Magnetization steps of spins 3/2 on a polyhedron of 7 triangles, 3 quadrilaterals and 3 pentagons

All 13 sites have spin s = 3/2. H = Σ J Sᵢ·Sⱼ over 24 bonds:
J = 1 on the path 1–2–…–13, 1–6, 1–9, 2–6, 3–10, 3–12, 4–6, 5–13, 6–8, 7–13, 9–11, 10–12, 11–13
Bound the lowest energy E(S) of each total spin. With M the total Sᶻ, which M are provably the ground state's in H − hM?

Bounds on E(S) are rounded outwards (lower ones down, upper ones up), and the largest ε is rounded up. Gaps, steps and percentages come from the printed numbers.

The polarized state has E(39/2) = 24×2.25 = 54. A magnon Σ uᵢS⁻ᵢ lowers this by ε if εuᵢ = Σⱼ J sⱼ(uᵢ − uⱼ). Here Σⱼ J sⱼ is 4.5 on {1,2,4,5,7,8}, 6 on {3,9…13} and 9 on {6}, which leads to ε(ε − 6)(ε³ − 21ε² + 126ε − 351/2)(ε⁴ − (45/2)ε³ + (711/4)ε² − (4617/8)ε + 10287/16)² = 0. The largest ε is the top root of ε³ − 21ε² + 126ε − 351/2, just under 10.9814. With each spin split into 2s spins 1/2, magnons are bosons whose hard cores and SᶻSᶻ repulsion (J > 0) only raise the energy, so E(39/2 − k) ≥ 54 − 10.9814k, and ε is the saturation field.

For S = 15/2, split H − 3.6M into solvable pieces, whose minima add up to a lower bound. S(A) sums the spins on the sites A, and a ⊗ b → c gives the sizes of two spins and of their sum. M′ is a piece's own M:
  0.2 S₁·S₂ − 0.6M′ is least at 3/2 ⊗ 3/2 → 2: 0.2×(−0.75) − 0.6×2 = −1.35; likewise S₄·S₅ and S₇·S₈
  S₃·S(2,4) − 1.8M′ is least at 3/2 ⊗ 3 → 3/2: −6 − 1.8×(3/2) = −8.7; likewise S₉·S(1,8) and S₁₃·S(5,7)
  0.2 S₆·S(1,2,4,5,7,8) is least at 3/2 ⊗ 9 → 15/2: 0.2×(−15) = −3
  0.4 S(1,2,6)² − 1.2M′ is least at spin 1/2: 0.4×0.75 − 1.2×(1/2) = −0.3; likewise S(4,5,6)² and S(6,7,8)²
  0.5 S(3,10,12)² − 1.8M′ is least at spin 3/2: 0.5×3.75 − 1.8×(3/2) = −0.825; likewise S(9,10,11)² and S(11,12,13)²
Bonds in several pieces get their full J: 0.8 + 0.2 = 1 on 1–2, 1–6 (and bonds equivalent by symmetry). The pieces' fields total 1.8 + 1.2 + 0.6 = 3.6 on 1, 2, 4, 5, 7, 8; 2×1.8 = 3.6 on 3, 9…13; 3×1.2 = 3.6 on 6. Subtract the squares' s(s+1) terms, 30.375. The sum is −3×1.35 − 3×8.7 − 3 − 3×0.3 − 3×0.825 − 30.375 = −66.9, so at M = S, E(S) ≥ −66.9 + 3.6S.

A moment bound minimizes ⟨H⟩ requiring only ⟨O†O⟩ ≥ 0 for spin polynomials O of a given degree, and that S² acts as S(S+1) in the moments used. From degree 2 it also uses two facts about a sector's lowest state: ⟨[H, Sᵢ·Sⱼ×Sₖ]⟩ = 0, and ⟨[O, [H, O]]⟩ ≥ 0 for O = Σ c Sᵢ·Sⱼ. At S = 15/2 the sizes are 17 (<0.1 s) and 566 (1 s) moments. Certified bounds on E(S), with the pieces retuned for each S:
S | multiplets | magnons ≥ | pieces ≥ | degree 1 ≥ | degree 2 ≥ | trial ≤
37/2 | 12 | 43.018 | 42.136 | 19.048 | 42.961 | 43.019
35/2 | 78 | 32.037 | 31.600 | 9.966 | 32.873 | 33.061
33/2 | 364 | 21.055 | 21.782 | 1.440 | 23.579 | 24.010
31/2 | 1352 | 10.074 | 12.782 | −6.545 | 14.942 | 15.539
29/2 | 4212 | −0.907 | 3.782 | −13.999 | 6.912 | 7.510
27/2 | 11,362 | −11.889 | −3.875 | −20.930 | −0.541 | 0.155
25/2 | 27,092 | −22.870 | −10.893 | −27.349 | −7.433 | −6.725
23/2 | 57,915 | −33.852 | −17.893 | −33.261 | −13.783 | −13.076
21/2 | 112,112 | −44.833 | −24.492 | −38.675 | −19.606 | −18.883
19/2 | 197,912 | −55.814 | −29.667 | −43.598 | −24.912 | −24.230
17/2 | 320,112 | −66.796 | −34.667 | −47.163 | −29.689 | −29.136
15/2 | 475,696 | −77.777 | −39.591 | −49.576 | −33.837 | −33.540
13/2 | 649,936 | −88.759 | −43.500 | −51.425 | −36.308 | −35.624
11/2 | 815,112 | −99.740 | −46.500 | −52.823 | −38.159 | −37.128
9/2 | 933,712 | −110.721 | −49.500 | −53.818 | −39.567 | −38.344
7/2 | 966,602 | −121.703 | −49.500 | −54.434 | −40.583 | −39.217
5/2 | 884,520 | −132.684 | −49.500 | −54.686 | −41.226 | −39.814
3/2 | 679,172 | −143.666 | −49.500 | −54.575 | −41.504 | −40.126
1/2 | 369,512 | −154.647 | −49.500 | −54.074 | −41.413 | −40.083

Relative to the spectrum's width, about 54 + 40.126 = 94.126, the worst gaps to the trial energies are 122% for magnons (at S = 1/2), 12% for pieces (at S = 9/2), 25% for degree 1 (at S = 37/2) and 1.5% for degree 2 (at S = 5/2).

M = S is lowest wherever its trial energy − hS is below the lower bound − hS′ of every other spin S′. That proves these steps below saturation:
  M = 15/2 between h = −33.54 + 36.308 = 2.768 and −29.689 + 33.54 = 3.851
  M = 35/2 between h = 33.061 − 23.579 = 9.482 and 43.018 − 33.061 = 9.957
  M = 37/2 between h = 43.019 − 32.873 = 10.146 and 54 − 43.019 = 10.981
The widest of these, at 5/13 of the full M, spans 9.9% of the saturation field. The table leaves M = 1/2, 3/2, 5/2, 7/2, 9/2, 11/2, 13/2, 17/2, 19/2, 21/2, 23/2, 25/2, 27/2, 29/2, 31/2 and 33/2 undecided.